Choosing moments to bound the energy of a five-site cluster with eight bonds in the extended Hubbard model

The five sites have one orbital each, and the eight bonds are 1–2–3–4–5, 1–3, 1–5, 2–5 and 3–5. The Hamiltonian is H = −t Σ hᵢⱼ + U Σ nᵢ↑nᵢ↓ + V Σ (nᵢ − 1)(nⱼ − 1), where hᵢⱼ = Σσ (c†ᵢσ cⱼσ + h.c.) hops along a bond. Here t = 1, U = 8 and V = 1.5 on the bonds, so energies are in units of t.

E₀ is the lowest energy of this finite lattice model with five electrons. Which of nine families of constraints raise a lower bound on it most?

Bounds are rounded outwards (lower ones down, upper ones up), and in the table of candidates, shares between 1.5% and 2% are rounded down. Unless stated otherwise, gaps and percentages come from the printed numbers.

The one-electron levels are −3.323, −0.358, 1 (twice) and 1.681, so five free electrons leave an open shell, with one in the two orbitals at 1, at a total of −6.36. With the interaction, the best determinant found gives E₀ ≤ −1.7030, and a numerical eigenvector of spin 1/2 over 100 determinants gives E₀ ≤ −2.0268. Their difference, 0.3238, serves as the correlation energy.

A ground state chosen with total Sᶻ = ½ makes the matrix ⟨A†B⟩ positive semidefinite for A, B in any list of operators, and has ⟨A†(Σnᵢ − 5)⟩ = ⟨A†(Sᶻ − ½)⟩ = 0, so the least ⟨H⟩ under these conditions is a lower bound. The first list has 1, cᵢσ, nᵢ, nᵢ↑nᵢ↓, cᵢ↑cᵢ↓, the spins Sᵢ and their adjoints. Averaging over the four permutations of the sites that preserve H leaves 68 unknown moments, and the bound is −6.1996. No state has the optimal moments found. They make site 4 empty, single and double with probabilities p₀ = 0.000, p₁ = 1.000 and p₂ = 0.000, for which Cauchy–Schwarz limits √(⟨h₃₄⟩² + ⟨h₄₅⟩²) to √(8p₁)(√p₀ + √p₂) = 0.00, yet they have √(1.179² + 1.179²) = 1.67.

At site 1 the equations of motion are
  [c₁↑, H] = −c₂↑ − c₃↑ − c₅↑ + 8n₁↓c₁↑ + φc₁↑,
  [n₁↓c₁↑, H] = 8n₁↓c₁↑ + φn₁↓c₁↑ − (n₁↓c₂↑ − S⁻₁c₂↓ + c†₂↓c₁↑c₁↓) − (n₁↓c₃↑ − S⁻₁c₃↓ + c†₃↓c₁↑c₁↓) − (n₁↓c₅↑ − S⁻₁c₅↓ + c†₅↓c₁↑c₁↓),
where φ = 1.5(n₂ − 1) + 1.5(n₃ − 1) + 1.5(n₅ − 1) is the potential of the other sites.
They suggest some of these nine candidates, each taken together with adjoints, spin-rotated images and i ↔ j:
- Hubbard operators: nᵢ↓cᵢ↑ on the 5 sites
- bond hops: c†ᵢσ cⱼσ′ on the 8 bonds
- spin-dressed electrons: Sᶻᵢcⱼ↑ + S⁻ᵢcⱼ↓ on the 8 bonds
- pair-dressed holes: c†ⱼ↓cᵢ↑cᵢ↓ on the 8 bonds
- electron triples: cᵢ↑cᵢ↓cⱼ↑ on the 8 bonds
- spin-dressed Hubbard operators: Sᶻᵢ(nⱼ↓ − ½)cⱼ↑ + S⁻ᵢ(nⱼ↑ − ½)cⱼ↓ on the 8 bonds
- distant spin dressings: Sᶻᵢcₖ↑ + S⁻ᵢcₖ↓ on the 2 pairs i, k two bonds apart
- distant hops: c†ᵢσ cₖσ′ on the 2 pairs i, k two bonds apart
- three-site operators: the spin-½ parts of c†cc, one factor per site, on the 9 connected triples

Each round tries every candidate left. The table gives the share of the remaining gap that it closes, and the best is kept. A row ends when its family is kept. We stop after six rounds. Figures for sets whose bounds aren't printed use unrounded values.

candidate | round 1 | round 2 | round 3 | round 4 | round 5 | round 6
Hubbard operators | 71% | 7% | 2% | 51%
bond hops | 87%
spin-dressed electrons | 0% | 22% | 13%
pair-dressed holes | 43% | 5% | 1% | 7% | 23% | 37%
electron triples | 0% | 17% | 6% | 8% | 6% | 13%
spin-dressed Hubbard operators | 0.2% | 0% | 0% | 18% | 38% | 42%
distant spin dressings | 0% | 1% | 0% | 1.5% | 22% | 40%
distant hops | 17% | 36%
three-site operators | 0% | 11% | 0.1% | 9% | 41%

round | added | moments | largest block | seconds for the kept set | E₀ ≥ | gap/correlation energy
1 | bond hops | 185 | 20 | 0.1 | −2.5573 | 164%
2 | distant hops | 208 | 24 | 0.2 | −2.3673 | 105%
3 | spin-dressed electrons | 272 | 24 | 0.3 | −2.3224 | 91%
4 | Hubbard operators | 293 | 24 | 0.3 | −2.1705 | 44%
5 | three-site operators | 698 | 27 | 2.0 | −2.1113 | 26%
6 | spin-dressed Hubbard operators | 994 | 33 | 3.5 | −2.0761 | 15%

The Hubbard operators work together with the spin-dressed electrons: they raise the bound by 0.007 in round 3, but by 0.1519 in round 4. Once the bond hops are in, the gain from Hubbard operators falls from 2.973 to 0.038. Leaving one family out of the final set multiplies its gap by 4.5 (bond hops), 1.08 (distant hops), 4.4 (spin-dressed electrons), 3.9 (Hubbard operators), 1.81 (three-site operators) and 1.71 (spin-dressed Hubbard operators).

Here are some uncertified moments of the optima found, beside the symmetry-averaged trial state's. Some spin correlations are left out.

moment | round 1 | round 2 | round 6 | trial state
⟨n₁⟩ | 1.005 | 1.000 | 0.987 | 1.002
⟨n₃⟩ | 0.999 | 0.998 | 1.019 | 1.008
⟨n₄⟩ | 0.993 | 1.003 | 0.988 | 0.981
⟨n₁↑n₁↓⟩ | 0.050 | 0.046 | 0.041 | 0.037
⟨n₃↑n₃↓⟩ | 0.049 | 0.053 | 0.062 | 0.057
⟨n₄↑n₄↓⟩ | 0.055 | 0.052 | 0.040 | 0.028
⟨h₁₂⟩ | 0.431 | 0.520 | 0.547 | 0.003
⟨h₁₃⟩ | 0.513 | 0.449 | 0.431 | 0.570
⟨h₃₄⟩ | 0.770 | 0.698 | 0.653 | 0.577
⟨h₃₅⟩ | 0.216 | 0.291 | 0.104 | 0.016
⟨S₁·S₂⟩ | – | – | −0.240 | 0.214
⟨S₁·S₃⟩ | – | – | −0.179 | −0.361
⟨S₃·S₄⟩ | – | – | −0.371 | −0.366
⟨S₃·S₅⟩ | – | – | 0.154 | 0.198

With the multipliers checked in interval arithmetic, the families kept give −2.0761 ≤ E₀ ≤ −2.0268. For other values of V, here is the bracket with the first list and Hubbard operators, and the share of it that one more family closes.

V | 0 | 1 | 2 | 4 | 8
E₀ ≤ | −1.746 | −1.925 | −2.152 | −2.871 | −10.483
E₀ ≥ | −2.694 | −3.031 | −3.445 | −4.686 | −12.403
bond hops | 53% | 57% | 61% | 72% | 97%
spin-dressed electrons | 86% | 74% | 60% | 21% | 10%
pair-dressed holes | 11% | 16% | 21% | 21% | 55%
electron triples | 15% | 19% | 18% | 13% | 11%
spin-dressed Hubbard operators | 33% | 25% | 18% | 6% | 7%
distant spin dressings | 4% | 4% | 5% | 5% | 0.1%
distant hops | 0% | 2% | 4% | 12% | 26%
three-site operators | 9% | 9% | 8% | 5% | 54%